The 4pπ level of NeN¹⁶⁺ at R = 1 bohr

An electron in ℝ³ has H = −½Δ − 10/r_A − 7/r_B in atomic units, with A and B fixed 1 apart. In ξ = r_A+r_B and η = r_B−r_A, 4pπ has axial angular momentum m = 1, 2 nodes in ξ and no node in η. We enclose the 4pπ eigenvalue E.

Bounds are rounded outwards (lower ones down, upper ones up). Gaps and percentages come from the printed numbers, unless stated otherwise.

At R = 0 the level is the 4p state of charge 17, at −289/32. At large R, 4pπ becomes A's n = 4 parabolic state with n₁ = 2, n₂ = 0, at −25/8.

With E = −2p², 2r_Ar_B(H−E) splits into
X = −∂(ξ²−1)∂ + 1/(ξ²−1) + p²(ξ²−1) − 17ξ on ξ > 1 and Y = −∂(1−η²)∂ + 1/(1−η²) + p²(1−η²) − 3η on |η| < 1.
Let α be X's third eigenvalue, and β Y's lowest. Both grow with p, and they cancel at the p of 4pπ. So any p and λ with α ≥ λ ≥ −β prove E ≥ −2p², and the reverse inequalities prove the reverse.

For a lower bound take p = 1.8 and λ = −3.9, and put ν = 17/2p = 85/18 and x = 3.6(ξ−1). Expand in Laguerre functions, f = √x e^(−x/2) Σ cₖLₖ⁽¹⁾(x), whose squared norms go as the binomials C(k+1,1). X is the diagonal 7.2(k+1) − ν(ν−1) − 17, plus D†D with D = x d/dx + x/2 − 67/18, minus 1.8/(x+7.2). D†D is a sum of squares that link neighbouring k. The last term is −1/4 plus more squares, since f²x/(x+7.2) is the minimum of (f−d)² + xd²/7.2 over a second series d with coefficients dₖ. Dropping the squares that reach k ≥ 4 can only lower X + 3.9. It leaves a diagonal tail ≥ 5.07 and this form, exact in the proof and rounded here:
−23.73c₀² − 33.05c₁² − 27.98c₂² − 8.509c₃² + (3.222c₀ + 2c₁)² + 2(2.222c₁ + 3c₂)² + 3(1.222c₂ + 4c₃)² + 0.25(c₀ − d₀)² + 0.5(c₁ − d₁)² + 0.75(c₂ − d₂)² + (c₃ − d₃)² + 0.06944(d₀ − d₁)² + 0.2083(d₁ − d₂)² + 0.4167(d₂ − d₃)².
Gaussian elimination, here and below on the exact form, gives the pivots 0.319 (d₀), −13.3 (c₀), 0.763 (d₁), −15.9 (c₁), 1.32 (d₂), 5.85 (c₂), 1.27 (d₃), 3.62 (c₃). Each negative one counts an eigenvalue under λ, and with 2 negative pivots, α ≥ −3.9.

On series Σ (2l+1)uₗPₗ⁽¹⁾(η) of associated Legendre functions, Y − 3.9 has the form Σ C(l+1,2)[(2l+1)(l²+l−6.9)uₗ² + 3(l+2)(uₗ−uₗ₊₁)² + 3.24(l+2)(l+3)(uₗ−uₗ₊₂)²/(2l+3)]. Dropping the squares that reach l ≥ 5 leaves a tail ≥ 23.1 and this symmetric 4×4 band matrix:
l | diagonal | to l+1 | to l+2 | pivot
1 | 2.076 | −9 | −7.776 | 2.08
2 | 59.27 | −36 | −27.77 | 20.3
3 | 348.0 | −90 | – | 78.9
4 | 1297 | – | – | 822
With no negative pivot, β ≥ 3.9 and E ≥ −2(1.8)² ≥ −6.480.

For an upper bound keep every square, but set the coefficients with k ≥ 4 or l ≥ 5 to zero, which can only raise α and β. At p = 1.79, λ = −4 and ν = 850/179, X + 4 gives
−23.89c₀² − 33.46c₁² − 28.71c₂² − 9.643c₃² + (3.249c₀ + 2c₁)² + 2(2.249c₁ + 3c₂)² + 3(1.249c₂ + 4c₃)² + 4(0.2486c₃)² + 0.25(c₀ − d₀)² + 0.5(c₁ − d₁)² + 0.75(c₂ − d₂)² + (c₃ − d₃)² + 0.06983(d₀ − d₁)² + 0.2095(d₁ − d₂)² + 0.4190(d₂ − d₃)² + 0.6983d₃²,
with pivots 0.320 (d₀), −13.3 (c₀), 0.764 (d₁), −16.0 (c₁), 1.32 (d₂), 5.49 (c₂), 1.97 (d₃), −1.29 (c₃), so α < −4. Y − 4 gives Σ C(l+1,2)[(2l+1)(l²+l−7)uₗ² + 3(l+2)(uₗ−uₗ₊₁)² + 3.2041(l+2)(l+3)(uₗ−uₗ₊₂)²/(2l+3)], which is about −32 at (u₁, u₂, u₃, u₄) = (20, 4, 1, 0). So β < 4 and E < −6.408.

Keeping N Laguerre and L Legendre terms, and tuning p, gives these bounds on E. The spreads are the distances between the two bounds on α, and on β, at the true p.
N | L | α spread | β spread | lower | upper | gap/(−E) | time
0 | 0 | – | – | −10.9 | none | – | 5 ms
4 | 2 | 0.007 | 3 | −7.28 | −6.39 | 14% | 7 ms
4 | 4 | 0.007 | 0.03 | −6.4440 | −6.4340 | 0.16% | 7 ms
5 | 6 | 0.0001 | 3×10⁻⁵ | −6.435600 | −6.435557 | 0.00067% | 8 ms
6 | 8 | 6×10⁻⁶ | 1×10⁻⁸ | −6.4355790 | −6.4355772 | 2.8×10⁻⁵% | 8 ms
8 | 8 | 5×10⁻⁸ | 1×10⁻⁸ | −6.435578214 | −6.435578197 | 2.6×10⁻⁷% | 8 ms
The first row, with no squares, solves 12p + 8.5/p − 72.25/p² = 18.25. With long cuts but one whole group of squares omitted, the bound is −8.68 without D†D (35% too low), −7.17 without p²(1−η²) (11% too low), −7.10 without 3(1−η) (10% too low) and −6.458 without the differences of the dₖ (0.35% too low).

Uncertified, the eigenfunctions of X and Y for 4pπ have ⟨ξ⟩ = 2.432, ⟨ξ²⟩ = 7.871, ⟨η⟩ = 0.350 and ⟨η²⟩ = 0.289. So ⟨1/r_A⟩ = 2(2.432 + 0.350)/(7.871 − 0.289) = 0.734, ⟨1/r_B⟩ = 2(2.432 − 0.350)/(7.871 − 0.289) = 0.549. Their unrounded values give ⟨−½Δ⟩ = 4.75 and, by the virial theorem, dE/dR = 1.7.

Changing the number of ξ nodes from 2, cuts that reach a gap of 0.01% before rounding give:
level | ξ, η nodes | p | N | L | E
2pπ | 0, 0 | 3.1 | 2 | 7 | [−19.434, −19.431]
3pπ | 1, 0 | 2.3 | 4 | 6 | [−10.327, −10.326]
4pπ | 2, 0 | 1.8 | 5 | 5 | [−6.4359, −6.4355]
5pπ | 3, 0 | 1.5 | 6 | 5 | [−4.3933, −4.3931]
6pπ | 4, 0 | 1.3 | 10 | 5 | [−3.1880, −3.1879]
Written as −289/(2(n−δ)²), their midpoints have the quantum defects δ ≈ −0.727, −0.741, −0.738, −0.735 and −0.733.